Casimir inequalities for the spin-(½, 1, ½) Heisenberg twisted triangular tube

Each cell n ∈ ℤ has spins aₙ, bₙ and cₙ of lengths ½, 1 and ½ (ħ = 1), and

H = Σₙ [4 (aₙ·bₙ + bₙ·cₙ + aₙ·cₙ) + aₙ·aₙ₊₁ + bₙ·bₙ₊₁ + cₙ·cₙ₊₁ + aₙ·bₙ₊₁ + bₙ·cₙ₊₁ + cₙ·aₙ₊₁].

Bound the ground-state energy per cell, e, in exact rationals by adding angular momenta.

Bounds and percentage ranges are rounded outwards (lower ends down, upper ends up), but a fraction's decimal after ≈ is rounded to the nearest. The gap and percentages come from the printed bounds.

Averaged over n, let x = ⟨aₙ·bₙ + bₙ·cₙ⟩/2, y = ⟨aₙ·cₙ⟩, z = ⟨aₙ·aₙ₊₁ + cₙ·cₙ₊₁⟩/2, u = ⟨bₙ·bₙ₊₁⟩, v = ⟨aₙ·bₙ₊₁ + bₙ·cₙ₊₁⟩/2 and w = ⟨cₙ·aₙ₊₁⟩, so that e = 8x + 4y + 2z + u + 2v + w. A block here is two groups of spins, with one coupling inside each and one between them. The pairs in a group of total length A add up to [A(A + 1) − Σs(s + 1)]/2, and groups of lengths A ≥ B have a scalar product in [−B(A + 1), AB]. A block's lowest level, averaged over its images under the lattice's symmetries, is a linear inequality on the means, and a linear program combines these.

Single bonds give x ≥ −1, y ≥ −3/4, z ≥ −3/4, u ≥ −2, v ≥ −1 and w ≥ −3/4, so e ≥ −8 − 3 − 3/2 − 2 − 2 − 3/4 = −69/4 = −17.25.

Blocks of three spins:
- With a₁ + c₁ of length 0 or 1, b₁·(a₁ + c₁) + 2 a₁·c₁ is at least 0 − 3/2 = −3/2 or −2 + 1/2 = −3/2, so x + y ≥ −3/4 (the last optimum had −7/4).
- With a₁ + b₂ of length ½ or 3/2, 3 a₂·(a₁ + b₂) + a₁·b₂ is at least −9/4 − 1 = −13/4 or −15/4 + 1/2 = −13/4, so 3x + 3z + v ≥ −13/4 (was −25/4).
- With a₁ + a₂ of length 0 or 1, b₂·(a₁ + a₂) + 2 a₁·a₂ is at least 0 − 3/2 = −3/2 or −2 + 1/2 = −3/2, so x + 2z + v ≥ −3/2 (was −7/2).
- (a₁ + b₁ + b₂)² ≥ 3/4 (spin ½ or more) puts its three pairs' sum at or above (3/4 − 3/4 − 2×2)/2, so x + u + v ≥ −2 (was −4).
- With b₁ + b₂ of length 0, 1 or 2, 4 a₁·(b₁ + b₂) + b₁·b₂ is at least 0 − 2 = −2, −4 − 1 = −5 or −6 + 1 = −5, so 4x + u + 4v ≥ −5 (was −10).
- c₁·(b₁ + a₂) ≥ −½×(3/2 + 1), so x + w ≥ −5/4 (was −7/4).
Then e = 4(x + y) + (1/2)(3x + 3z + v) + (1/4)(x + 2z + v) + (11/12)(x + u + v) + (1/12)(4x + u + 4v) + (x + w) ≥ −3 − 13/8 − 3/8 − 11/6 − 5/12 − 5/4 = −17/2 = −8.5. An optimal point is x = −3/4, y = 0, z = −1/4, u = −1, v = −1/4, w = −1/2.

Blocks of four spins:
- With a₁ + c₁ of length 0 or 1, 2 (a₁ + c₁)·(b₁ + a₂) + 5 a₁·c₁ is at least 0 − 15/4 = −15/4 or −5 + 5/4 = −15/4, so 4x + 5y + 2z + 2w ≥ −15/4 (was −9/2).
- With a₁ + b₁ of length ½ or 3/2, 3 (a₁ + b₁)·(c₁ + b₂) + 5 a₁·b₁ is at least −15/4 − 5 = −35/4 or −45/4 + 5/2 = −35/4, so 8x + 3y + 3u + 3v ≥ −35/4 (was −39/4).
Then e = (257/121)(x + y) + (25/121)(4x + 5y + 2z + 2w) + (34/121)(8x + 3y + 3u + 3v) + (64/121)(3x + 3z + v) + (19/121)(4x + u + 4v) + (71/121)(x + w) ≥ −771/484 − 375/484 − 595/242 − 208/121 − 95/121 − 355/484 = −3903/484 ≈ −8.0640. An optimal point is x = −109/121, y = 73/484, z = −49/484, u = −51/121, v = −59/242, w = −169/484.

Blocks of five spins:
- With a₂ + b₂ of length ½ or 3/2, (a₂ + b₂)·(a₁ + c₂ + b₃) + 2 a₂·b₂ is at least −3/2 − 2 = −7/2 or −9/2 + 1 = −7/2, so 3x + y + z + u + 2v ≥ −7/2 (was −431/121).
Then e = (46/17)(x + y) + (19/34)(3x + y + z + u + 2v) + (1/17)(4x + 5y + 2z + 2w) + (5/34)(8x + 3y + 3u + 3v) + (15/34)(3x + 3z + v) + (15/17)(x + w) ≥ −69/34 − 133/68 − 15/68 − 175/136 − 195/136 − 75/68 = −273/34 ≈ −8.0294. An optimal point is x = −31/34, y = 11/68, z = −2/17, u = −33/68, v = −11/68, w = −23/68. Such blocks of six gain nothing in x, y, z, u, v and w alone.

Bring in the uncoupled p = ⟨bₙ·aₙ₊₁ + cₙ·bₙ₊₁⟩/2, which must cancel in the end:
- With a₁ + c₁ + b₂ of length 0, 1 or 2, 4 a₂·(a₁ + c₁ + b₂) + a₁·c₁ + a₁·b₂ + c₁·b₂ is at least 0 − 7/4 = −7/4, −4 − 3/4 = −19/4 or −6 + 5/4 = −19/4, so 4x + y + 4z + v + 4w + p ≥ −19/4.
- With a₂ + b₂ + c₂ of length 0, 1 or 2, (b₁ + b₃)·(a₂ + b₂ + c₂) + 3 (a₂·b₂ + a₂·c₂ + b₂·c₂) is at least 0 − 21/4 = −21/4, −3 − 9/4 = −21/4 or −6 + 15/4 = −9/4, so 6x + 3y + 2u + 2v + 2p ≥ −21/4.
- With b₁ + a₂ + b₂ of length ½, 3/2 or 5/2, 3 a₁·(b₁ + a₂ + b₂) + b₁·a₂ + b₁·b₂ + a₂·b₂ is at least −9/4 − 2 = −17/4, −15/4 − 1/2 = −17/4 or −21/4 + 2 = −13/4, so 4x + 3z + u + 3v + p ≥ −17/4.
- With a₁ + b₂ of length ½ or 3/2, −3 c₁·(a₁ + b₂) + a₁·b₂ is at least −3/4 − 1 = −7/4 or −9/4 + 1/2 = −7/4, so −3y + v − 3p ≥ −7/4.
Then e = (29/10)(x + y) + (7/40)(4x + y + 4z + v + 4w + p) + (3/20)(4x + 5y + 2z + 2w) + (9/20)(6x + 3y + 2u + 2v + 2p) + (1/10)(4x + 3z + u + 3v + p) + (7/30)(3x + 3z + v) + (47/120)(−3y + v − 3p) ≥ −87/40 − 133/160 − 9/16 − 189/80 − 17/40 − 91/120 − 329/480 = −39/5 = −7.8. An optimal point is x = −9/10, y = 3/20, z = −1/5, u = −13/20, v = 1/20, w = −1/4, p = 9/20.

All two-group blocks of up to six among nine consecutive spins (ordered a₁, b₁, c₁, a₂, …), with 16 unknowns, give e ≥ −857/110 ≈ −7.7909 from 13 inequalities, a separate certificate that is not printed. The uncoupled p was picked with hindsight, by trying subsets of the means in this program's certificate.

From above, take products of blocks in which two groups at full length are coupled to their least total spin. The projection theorem gives the moments, and a bond between blocks has their product. Periods of 1, 2 and 3 cells were searched.
- Single spins, repeated every two cells: point a₁, c₁, b₂ up and b₁, a₂, c₂ down. Then x = −1/2, y = 1/4, z = −1/4, u = −1, v = 1/2 and w = −1/4, so e ≤ −15/4 = −3.75.
- Pairs, repeated every two cells: couple b₁ with c₁ to total spin ½, pointing down, so that ⟨b₁·c₁⟩ = −1, ⟨bᶻ₁⟩ = −2/3 and ⟨cᶻ₁⟩ = 1/6; likewise b₂ with c₂, pointing up; point a₁ up and a₂ down. Then x = (−2×1/3 − 2×1)/4 = −2/3, y = 1/12, z = (−2×1/4 − 2×1/36)/4 = −5/36, u = −4/9, v = (2×1/3 + 2×1/9)/4 = 2/9 and w = −1/12, so e ≤ −193/36 ≈ −5.3611.
- Up to four spins, repeated every cell: couple a₁ + c₁ (spin 1) with b₁ to a singlet, so that, for example, ⟨a₁·b₁⟩ = −1. Then x = −1, y = 1/4, z = 0, u = 0, v = 0 and w = 0, so e ≤ −7.

Numerically, weighted clusters of 10 spins certify e ≥ −7.2306 (1 s for the best cluster tried), and a matrix-product state of bond dimension 32 certifies e ≤ −7.2246 (1 s). The gap between the rational bounds −857/110 (from all two-group blocks) and −7 is 0.791, about 11% of |e| ≈ 7.2246. By the numerical bounds, the rational lower bound's own error is 70 to 72% of that gap.

The matrix-product state has x = −0.9574, y = 0.2302, z = −0.0813, u = −0.3056, v = 0.0596, w = −0.1373 and p = 0.2004 (uncertified). Its excess over −39/5 is the sum of each inequality's slack times its multiplier:

inequality | slack | multiplier | product
x + y ≥ −3/4 | 0.0228 | 29/10 | 0.0661
4x + y + 4z + v + 4w + p ≥ −19/4 | 0.5362 | 7/40 | 0.0938
4x + 5y + 2z + 2w ≥ −15/4 | 0.6342 | 3/20 | 0.0951
6x + 3y + 2u + 2v + 2p ≥ −21/4 | 0.1050 | 9/20 | 0.0473
4x + 3z + u + 3v + p ≥ −17/4 | 0.2501 | 1/10 | 0.0250
3x + 3z + v ≥ −13/4 | 0.1935 | 7/30 | 0.0452
−3y + v − 3p ≥ −7/4 | 0.5178 | 47/120 | 0.2028

These products, from the rounded means, add up to 0.5753.